Density-matrix bounds for acrylamide (C₃H₅NO) as it twists about C1–C2, (6e, 5o)

The model geometry is planar Cs, with these bond lengths in Å: C1–C2 1.32; C2–C3 1.49; C3–N 1.36; C3–O 1.21; C1–H1 1.08; C1–H2 1.08; C2–H3 1.08; N–H4 1.01; N–H5 1.00. Angles: C3–C2–C1 121°, N–C3–C2 114°, O–C3–C2 124°, H3–C2–C1 122°, H1–C1–C2 120°, H2–C1–C2 123°, H4–N–C3 119°, H5–N–C3 123°. Dihedrals: N–C3–C2–C1 180°, C3–C2–C1–H1 0°, H4–N–C3–C2 180°. From there the two halves turn rigidly about C1–C2, until the dihedral H1–C1–C2–C3 is θ = 0°, 20°, 40°, 55°, 70°, 80° and 90°. At each point H is the Coulomb Hamiltonian of 6 electrons in the 5 natural orbitals of a singlet CASSCF/6-31G solution, with 16 inner orbitals kept full. This finite model is defined by its integrals in double precision, and its lower bounds say nothing about the continuum.

Orbitals at 0° (main atomic weights):
1: mixed; N 2p 43%, O 2s 20%, O 2p 19%
2: π(C3–O); O 2p 60%, C3 2p 26%
3: π(C1–C2); C2 2p 45%, C1 2p 45%
4: π*(C1–C2); C1 2p 47%, C2 2p 33%
5: π*(C–C, C–N, C–O); C3 2p 47%, O 2p 20%

E(θ) is H's lowest singlet eigenvalue, in millihartree (mEh) from −245.714 hartree. The correlation energy will mean its depth below the restricted Hartree–Fock solution of H that is reached from Φ, the closed-shell determinant of these orbitals with most weight in that state. How do the lower bounds hold up along this path, and do MP2 or coupled cluster fall below them?

Energy bounds are rounded outwards (lower ones down, upper ones up), and MP2, CCSD and CCSD(T) energies towards E. The bounds' gaps, and the percentages that follow, come from the printed numbers, and are rounded up where marked ≤.

⟨H⟩ is linear in the one- and two-electron density matrices (the moments), so its minimum under conditions that every state obeys is a lower bound, here certified in interval arithmetic. The minimizing moments are called the optimum. With annihilators a, occupations n = a†a and their total N, ⟨B†B⟩ ≥ 0 for any linear combination B of monomials aa (D), a†a† (Q) or a†a (G). For aaa (T1) or a†aa (T2), the three-electron terms cancel in ⟨B†B + BB†⟩ ≥ 0. The moments are spin-invariant, and obey the sum rules ⟨X(N − 6)⟩ = ⟨XS_z⟩ = 0 for X = 1 or a†a.

Full CI gives the trial state Ψ, which is numerically exact, so the gaps below are the lower bounds' own slack.
θ | natural occupations | weight of Φ | correlation energy | E ≤
0° | 2.00 1.94 1.91 0.10 0.05 | 0.92 | 61.5 | −62.176
20° | 2.00 1.94 1.90 0.11 0.05 | 0.92 | 62.4 | −53.737
40° | 2.00 1.94 1.88 0.13 0.06 | 0.91 | 65.3 | −29.217
55° | 2.00 1.94 1.83 0.18 0.06 | 0.89 | 70.0 | −1.905
70° | 2.00 1.94 1.70 0.31 0.06 | 0.82 | 80.3 | 29.582
80° | 2.00 1.94 1.46 0.54 0.06 | 0.71 | 96.4 | 48.060
90° | 2.00 1.94 1.00 1.00 0.06 | 0.14 | 133 | 56.151
At 90°, Φ's low weight depends on the choice of orbitals: Ψ's leading configuration has two open shells, and mixing those gives a closed-shell determinant with at least half that configuration's weight.

Lower bounds, with each gap as a share of the correlation energy:
θ | DQ | DQG | DQG+T1 | DQG+T1+T2
0° | −84.2 (36%) | −62.977 (1.3%) | −62.256 (0.13%) | −62.178 (≤ 0.0033%)
20° | −75.6 (35%) | −54.561 (1.3%) | −53.817 (0.13%) | −53.739 (≤ 0.0033%)
40° | −50.6 (33%) | −30.132 (1.4%) | −29.300 (0.13%) | −29.219 (≤ 0.0031%)
55° | −22.1 (29%) | −2.942 (1.5%) | −1.992 (0.12%) | −1.906 (≤ 0.0015%)
70° | 11.17 (23%) | 28.378 (1.5%) | 29.482 (0.12%) | 29.581 (≤ 0.0013%)
80° | 29.00 (20%) | 46.796 (1.3%) | 47.949 (0.12%) | 48.059 (≤ 0.0011%)
90° | 35.3 (16%) | 54.926 (0.92%) | 56.048 (0.077%) | 56.150 (≤ 0.00076%)
mean seconds | 0.02 | 0.04 | 0.07 | 0.3

Next is the DQG optimum, uncertified. An eigenvalue is the least value of a condition's mean square over B with coefficients of norm 1 (– if above −10⁻⁵).
θ | DQG gap | largest difference from Ψ's occupations | T1 eigenvalue | T2 eigenvalue | gap closed by T1
0° | 0.801 | 0.0016 | −0.0034 | −0.0057 | 90%
20° | 0.824 | 0.0015 | −0.0035 | −0.0060 | 90%
40° | 0.915 | 0.0018 | −0.0040 | −0.0069 | 91%
55° | 1.037 | 0.0020 | −0.0049 | −0.0084 | 92%
70° | 1.204 | 0.0022 | −0.0064 | −0.011 | 92%
80° | 1.264 | 0.0035 | −0.0073 | −0.012 | 91%
90° | 1.225 | 0.0032 | −0.011 | −0.017 | 92%

At 0°, Ψ has the leading weights |22200⟩ 0.924, |22020⟩ 0.034, |20202⟩ 0.012 (digits are occupations of that point's natural orbitals, in order). The DQG optimum violates T2, for example on orbitals 2 [π(C3–O)], 4 [π*(C1–C2)] and 5 [π*(C–C, C–N, C–O)]. Take B₁ = a†₂↓a₄↑a₂↑ and B₂ = a†₅↓a₅↑a₄↑ (braces are anticommutators).
rounded mean of | Ψ | DQG
{B₁†, B₁} = n₂↑(1−n₂↓)n₄↑ + (1−n₂↑)n₂↓(1−n₄↑) = n₂↓ − n₂↑n₂↓ + n₂↑n₄↑ − n₂↓n₄↑ | 0.0042 | 0.0019
{B₂†, B₂} = n₄↑n₅↑(1−n₅↓) + (1−n₄↑)(1−n₅↑)n₅↓ | 0.0004 | 0.0000
{B₁†, B₂} = −[n₄↑ + (1−n₄↑)]a†₂↑a†₅↓a₅↑a₂↓ = −a†₂↑a†₅↓a₅↑a₂↓ | −0.0010 | −0.0020
In the last column B₂ has a mean square of about zero, which by Cauchy–Schwarz leaves no room for such a cross term. For B = B₁ + B₂, ⟨B†B + BB†⟩ = 0.0019 + 0.0000 − 2×0.0020 = −0.0021, against 0.0026 in Ψ. Alone, this 2×2 block gives E ≥ −62.855, closing 15% of the gap.

That optimum also violates T1, for example on orbitals 2 [π(C3–O)], 3 [π(C1–C2)] and 5 [π*(C–C, C–N, C–O)]. Take B₁ = a₅↑a₃↑a₂↓ and B₂ = a₅↓a₃↑a₂↑.
rounded mean of | Ψ | DQG
{B₁†, B₁} = n₂↓n₃↑n₅↑ + (1−n₂↓)(1−n₃↑)(1−n₅↑) = 1 − n₂↓ − n₃↑ − n₅↑ + n₂↓n₃↑ + n₂↓n₅↑ + n₃↑n₅↑ | 0.0048 | 0.0022
{B₂†, B₂} = n₂↑n₃↑n₅↓ + (1−n₂↑)(1−n₃↑)(1−n₅↓) | 0.0011 | 0.0003
{B₁†, B₂} = [n₃↑ + (1−n₃↑)]a†₂↓a†₅↑a₅↓a₂↑ = a†₂↓a†₅↑a₅↓a₂↑ | 0.0010 | 0.0020
In the last column the cross term's size exceeds the Cauchy–Schwarz limit √(0.0022×0.0003) = 0.0008. For B = B₁ − B₂, ⟨B†B + BB†⟩ = 0.0022 + 0.0003 − 2×0.0020 = −0.0015, against 0.0039 in Ψ. Alone, this 2×2 block gives E ≥ −62.938, closing 4.9% of the gap.

At 80°, where the DQG gap is largest in mEh, Ψ has the leading weights |22200⟩ 0.706, |22020⟩ 0.259, |20202⟩ 0.016. The DQG optimum violates T2, for example on orbitals 2 [π(C3–O)], 3, 4 [nonbonding] and 5 [π*(C–C, C–N, C–O)]. Take B₁ = a†₂↓a₄↑a₃↑ and B₂ = a†₅↓a₅↑a₄↑.
rounded mean of | Ψ | DQG
{B₁†, B₁} = (1−n₂↓)n₃↑n₄↑ + n₂↓(1−n₃↑)(1−n₄↑) = n₂↓ − n₂↓n₃↑ − n₂↓n₄↑ + n₃↑n₄↑ | 0.0028 | 0.0015
{B₂†, B₂} = n₄↑n₅↑(1−n₅↓) + (1−n₄↑)(1−n₅↑)n₅↓ | 0.0015 | 0.0002
{B₁†, B₂} = −[n₄↑ + (1−n₄↑)]a†₃↑a†₅↓a₅↑a₂↓ = −a†₃↑a†₅↓a₅↑a₂↓ | −0.0012 | −0.0021
In the last column the cross term's size exceeds the Cauchy–Schwarz limit √(0.0015×0.0002) = 0.0005. For B = B₁ + B₂, ⟨B†B + BB†⟩ = 0.0015 + 0.0002 − 2×0.0021 = −0.0025, against 0.0019 in Ψ. Alone, this 2×2 block gives E ≥ 46.891, closing 7.5% of the gap.

That optimum also violates T1, for example on orbitals 2 [π(C3–O)], 3, 4 [nonbonding] and 5 [π*(C–C, C–N, C–O)]. Take B₁ = a₅↓a₅↑a₄↑, B₂ = a₄↑a₂↓a₂↑ and B₃ = a₅↑a₃↓a₂↑.
rounded mean of | Ψ | DQG
{B₁†, B₁} = n₄↑n₅↑n₅↓ + (1−n₄↑)(1−n₅↑)(1−n₅↓) = 1 − n₄↑ − n₅↑ − n₅↓ + n₄↑n₅↑ + n₄↑n₅↓ + n₅↑n₅↓ | 0.7127 | 0.7227
{B₂†, B₂} = n₂↑n₂↓n₄↑ + (1−n₂↑)(1−n₂↓)(1−n₄↑) | 0.2772 | 0.2711
{B₃†, B₃} = n₂↑n₃↓n₅↑ + (1−n₂↑)(1−n₃↓)(1−n₅↑) | 0.0052 | 0.0036
{B₁†, B₂} = [n₄↑ + (1−n₄↑)]a†₅↑a†₅↓a₂↓a₂↑ = a†₅↑a†₅↓a₂↓a₂↑ | −0.1466 | −0.1517
{B₁†, B₃} = −[n₅↑ + (1−n₅↑)]a†₄↑a†₅↓a₃↓a₂↑ = −a†₄↑a†₅↓a₃↓a₂↑ | 0.0375 | 0.0492
{B₂†, B₃} = [n₂↑ + (1−n₂↑)]a†₂↓a†₄↑a₅↑a₃↓ = a†₂↓a†₄↑a₅↑a₃↓ | −0.0253 | −0.0332
For B = B₁ − B₂ − 13B₃, the last column gives ⟨B†B + BB†⟩ = 0.7227 + 0.2711 + 169×0.0036 + 2×0.1517 − 26×0.0492 − 26×0.0332 = −0.2368, against 0.5291 in Ψ. Alone, this 3×3 block gives E ≥ 46.835, closing 3.1% of the gap.

At 90°, Ψ has the leading weights |22110⟩ 0.690, |22200⟩ 0.138, |22020⟩ 0.137. The DQG optimum violates T1, for example on orbitals 2 [π(C3–O)], 3 [nonbonding] and 4 [on C1]. Take B₁ = a₄↓a₃↑a₂↑ and B₂ = a₄↓a₄↑a₂↑.
rounded mean of | Ψ | DQG
{B₁†, B₁} = n₂↑n₃↑n₄↓ + (1−n₂↑)(1−n₃↑)(1−n₄↓) = 1 − n₂↑ − n₃↑ − n₄↓ + n₂↑n₃↑ + n₂↑n₄↓ + n₃↑n₄↓ | 0.3548 | 0.3600
{B₂†, B₂} = n₂↑n₄↑n₄↓ + (1−n₂↑)(1−n₄↑)(1−n₄↓) | 0.1405 | 0.1364
{B₁†, B₂} = [n₂↑n₄↓ − (1−n₂↑)(1−n₄↓)]a†₃↑a₄↑ = −(1 − n₂↑ − n₄↓)a†₃↑a₄↑ | −0.2229 | −0.2260
In the last column the cross term's size exceeds the Cauchy–Schwarz limit √(0.3600×0.1364) = 0.2216. For B = 2B₁ + 3B₂, ⟨B†B + BB†⟩ = 4×0.3600 + 9×0.1364 − 12×0.2260 = −0.0444, against 0.0089 in Ψ. Alone, this 2×2 block, the better of two tried, gives E ≥ 55.028, closing 8.3% of the gap.

MP2, CCSD (iterated from the CISD amplitudes) and CCSD(T) are floating-point values for the same H, on the restricted Hartree–Fock solution that Φ relaxes to. A value below a lower bound is marked with the first rung that shows it. Unmarked values lie above E.
θ | HOMO–LUMO gap (hartree) | MP2 | CCSD | CCSD(T)
0° | 0.57 | −35.9 | −61.97 | −62.115
20° | 0.56 | −26.8 | −53.52 | −53.672
40° | 0.52 | 0.4 | −28.95 | −29.139
55° | 0.47 | 32.1 | −1.54 | −1.804
70° | 0.41 | 74.0 | 30.20 | 29.720
80° | 0.35 | 108.8 | 49.14 | 48.151
90° | 0.30 | 152.6 | 58.10 | 55.25 < DQG+T1
CCSD(T) is below this H's exact energy at 90°, by at least 56.150 − 55.25 = 0.9 mEh (0.68% of the correlation energy).

One point's lower bound and another's upper bound enclose E(90°) − E(0°), which the trial energies put at 118.327.
conditions | at least | at most | width over that
DQG | 54.926 − (−62.176) = 117.102 | 56.151 − (−62.977) = 119.128 | 1.7%
DQG+T1 | 56.048 − (−62.176) = 118.224 | 56.151 − (−62.256) = 118.407 | 0.15%
DQG+T1+T2 | 56.150 − (−62.176) = 118.326 | 56.151 − (−62.178) = 118.329 | 0.0025%
DQG proves that 0° is the lowest of these points in this orbital space, whereas DQ cannot rule out 20°.